Blume–Capel model on the layered tetragonal lattice, with J₁, J₂, J₃ and D

The infinite layered tetragonal lattice consists of the integer points (x, y, z), with metric R² = 2x² + 2y² + 3z². Each site has a spin S = 0 or ±1, and H = Σ J SᵢSⱼ + Σ D Sᵢ², counting each pair once, with couplings labelled by symmetry class.

class | R² | example | pairs per site
1 | 2 | (0,0,0) to (1,0,0) | 2
2 | 3 | (0,0,0) to (0,0,1) | 1
3 | 4 | (0,0,0) to (1,1,0) | 2

Bound the ground-state energy per site, E₀, for (J₁, J₂, J₃, D) = (4, −1, 3, 6), (3, 1, 2, 5), (−3, −1, 1, 3) and (3, 1, −1, 4).

With spatial averages Q = ⟨S²⟩ and C = ⟨SᵢSⱼ⟩, the energy per site is E = 2J₁C₁ + J₂C₂ + 2J₃C₃ + DQ. An inequality that holds in every state of a small cluster can be averaged over all the cluster's symmetry images. That makes it a linear constraint on these moments in any configuration, periodic or not. Below, a, b, c, … are the values on a cluster's sites, in order, and brackets give the classes of their pairs. Each step adds a constraint that the last optimum violates, and minimizes E again. The steps were picked from a wider search, with the final certificate known.

For (4, −1, 3, 6), E = 6Q + 8C₁ − C₂ + 6C₃. Term by term, E ≥ −15 at the moments (Q, C₁, C₂, C₃) = (0, −1, 1, −1).
On the pair a (0,0,0), b (0,0,1) [in class 2], the integer N = a−b has ⟨N⟩ = 0 and ⟨N²⟩ = 2Q − 2C₂, so N(N−1) ≥ 0 gives L₁ = Q − C₂ ≥ 0. It was −1 at the last optimum; now linear programming gives E ≥ −14 at (0, −1, 0, −1).
On (0,0,0), (1,1,0) [in class 3], a² + b² + 2ab ≥ 0 in all 3² states, so L₂ = Q + C₃ ≥ 0. It was −1; now E ≥ −9 at (1, −1, 1, −1).
On the right triangle a (0,0,0), b (1,0,0), c (0,1,0) [ab, ac in class 1; bc in 3], b² + c² + ab + ac + 2bc ≥ 0 in all 3³ states, so L₃ = Q + C₁ + C₃ ≥ 0. It was −1; now E ≥ −3 at (1, −1, 1, 0).
On the sites of L₃, 2a² + b² + c² + 3ab + 3ac + 2bc ≥ 0 in all 3³ states, so L₄ = 2Q + 3C₁ + C₃ ≥ 0. It was −1; now E ≥ −2 at (1, −1/2, 1, −1/2).
On the sites of L₃, ab + ac + bc ≥ −1 in all 3³ states, so L₅ = 1 + 2C₁ + C₃ ≥ 0. It was −1/2; now E ≥ −4/3 at (2/3, −1/3, 2/3, −1/3).
On the square a (0,0,0), b (1,0,0), c (0,1,0), d (1,1,0), add these lines, whose means follow the arrows:
  a² + b² + c² + d² → 4Q
  2(ab + ac + bd + cd) → 8C₁
  2(ad + bc) → 4C₃
Over 3⁴ states the least sum is 0, so L₆ = Q + 2C₁ + C₃ ≥ 0. It was −1/3; now E ≥ −1 at (1, 0, 1, −1).
The certificate is E + 1 = L₁ + L₂ + 4L₆ + (1 + C₃), in which no term is negative. From above, a search of periodic cells suggests S = −1 where y ≡ 0 mod 2; otherwise S = +1 (2-site cell). Per cell SᵢSⱼ sums to 0 over 4, 2 over 2 and −4 over 4 pairs, which matches the optimum, so E₀ = −1.
Relative to the ordering energy (a uniformly random configuration’s energy minus this one’s), 4 + 1 = 5, the gap went 280%, 260%, 160%, 40%, 20%, 6.7%, 0, and dropping one constraint reopens it to 6.7% (L₆). Dropping just L₁ or L₂ costs nothing. For general couplings the multipliers are −J₂ on L₁, J₂ + D − J₁ on L₂, J₁ on L₆ and 2J₃ − J₂ − D on (1 + C₃). Varying J₃ alone, the proof holds for J₃ ≥ 5/2. Below 5/2 the structure is beaten by S = 0 everywhere, with moments (0, 0, 0, 0).

For (3, 1, 2, 5), E = 5Q + 6C₁ + C₂ + 4C₃. With L₁ to L₆, E ≥ −1 at (0, 0, −1, 0).
On the sites of L₁, a² + b² + 2ab ≥ 0 in all 3² states, so L₇ = Q + C₂ ≥ 0. It was −1; now E ≥ 0 at (0, 0, 0, 0).
The certificate is E = L₂ + 3L₆ + L₇. Take S = 0 everywhere. Per cell SᵢSⱼ sums to 0 over 2, 0 over 1 and 0 over 2 pairs, which matches the optimum, so E₀ = 0.
Relative to the ordering energy, 10/3, the gap went 30%, 0, and dropping one constraint reopens it to 20% (L₆) or 30% (L₇). Dropping just L₂ costs nothing. For general couplings the multipliers are 2J₃ − J₁ on L₂, J₁ on L₆, J₂ on L₇ and D − J₂ − 2J₃ on Q. Varying D alone, the proof holds for D ≥ 5. Below 5 the structure is beaten by S = −1 where y + z ≡ 0 mod 2; otherwise S = +1 (2-site cell), with moments (1, 0, −1, −1).

For (−3, −1, 1, 3), E = 3Q − 6C₁ − C₂ + 2C₃. With L₁ to L₇, E ≥ −6 at (0, 1, 0, 0).
On (0,0,0), (1,0,0) [in class 1], (a−b)(a−b−1) ≥ 0 gives L₈ = Q − C₁ ≥ 0. It was −1, but (1, 1, 1, −1) still reaches −6.
On the sites of L₃, (2a−b−c)(2a−b−c−1) ≥ 0 gives L₉ = 3Q − 4C₁ + C₃ ≥ 0. It was −2; now E ≥ −3 at (1, 1/2, 1, −1).
On the sites of L₃, −ab − ac + bc ≥ −1 in all 3³ states, so L₁₀ = 1 − 2C₁ + C₃ ≥ 0. It was −1; now E ≥ −2 at (1, 1, 1, 1).
The certificate is E + 2 = L₁ + 2L₈ + 2L₁₀. Take S = −1 everywhere. Per cell SᵢSⱼ sums to 2 over 2, 1 over 1 and 2 over 2 pairs, which matches the optimum, so E₀ = −2.
Relative to the ordering energy, 2 + 2 = 4, the gap went 100%, 100%, 25%, 0, and dropping one constraint reopens it to 25% (L₁₀). Dropping just L₁ or L₈ costs nothing. For general couplings the multipliers are −J₂ on L₁, −6J₁ − 2J₂ − 12J₃ − 2D on L₈, 2J₁ + J₂ + 4J₃ + D on L₉ and −2J₁ − J₂ − 2J₃ − D on L₁₀. Varying D alone, the proof holds for 3 ≤ D ≤ 4.

For (3, 1, −1, 4), E = 4Q + 6C₁ + C₂ − 2C₃. With L₁ to L₁₀, E ≥ −5 at (1, −1, −1, 1).
The certificate is E + 5 = (3/2)L₄ + L₇ + (3/2)(1 + C₁) + (7/2)(1 − C₃). Take S = −1 where x + y + z ≡ 0 mod 2; otherwise S = +1 (2-site cell). Per cell SᵢSⱼ sums to −4 over 4, −2 over 2 and 4 over 4 pairs, which matches the optimum, so E₀ = −5.
As C₂ = −1 − (1/2)L₄ + L₇ + (3/2)(1 + C₁) − (1/2)(1 − C₃), and C₂ ≥ −1 always, any configuration within ε of E₀ has −1 ≤ C₂ ≤ −1 + ε.

The searches whose results were kept took 0.06 s, with candidate clusters and inequalities already listed.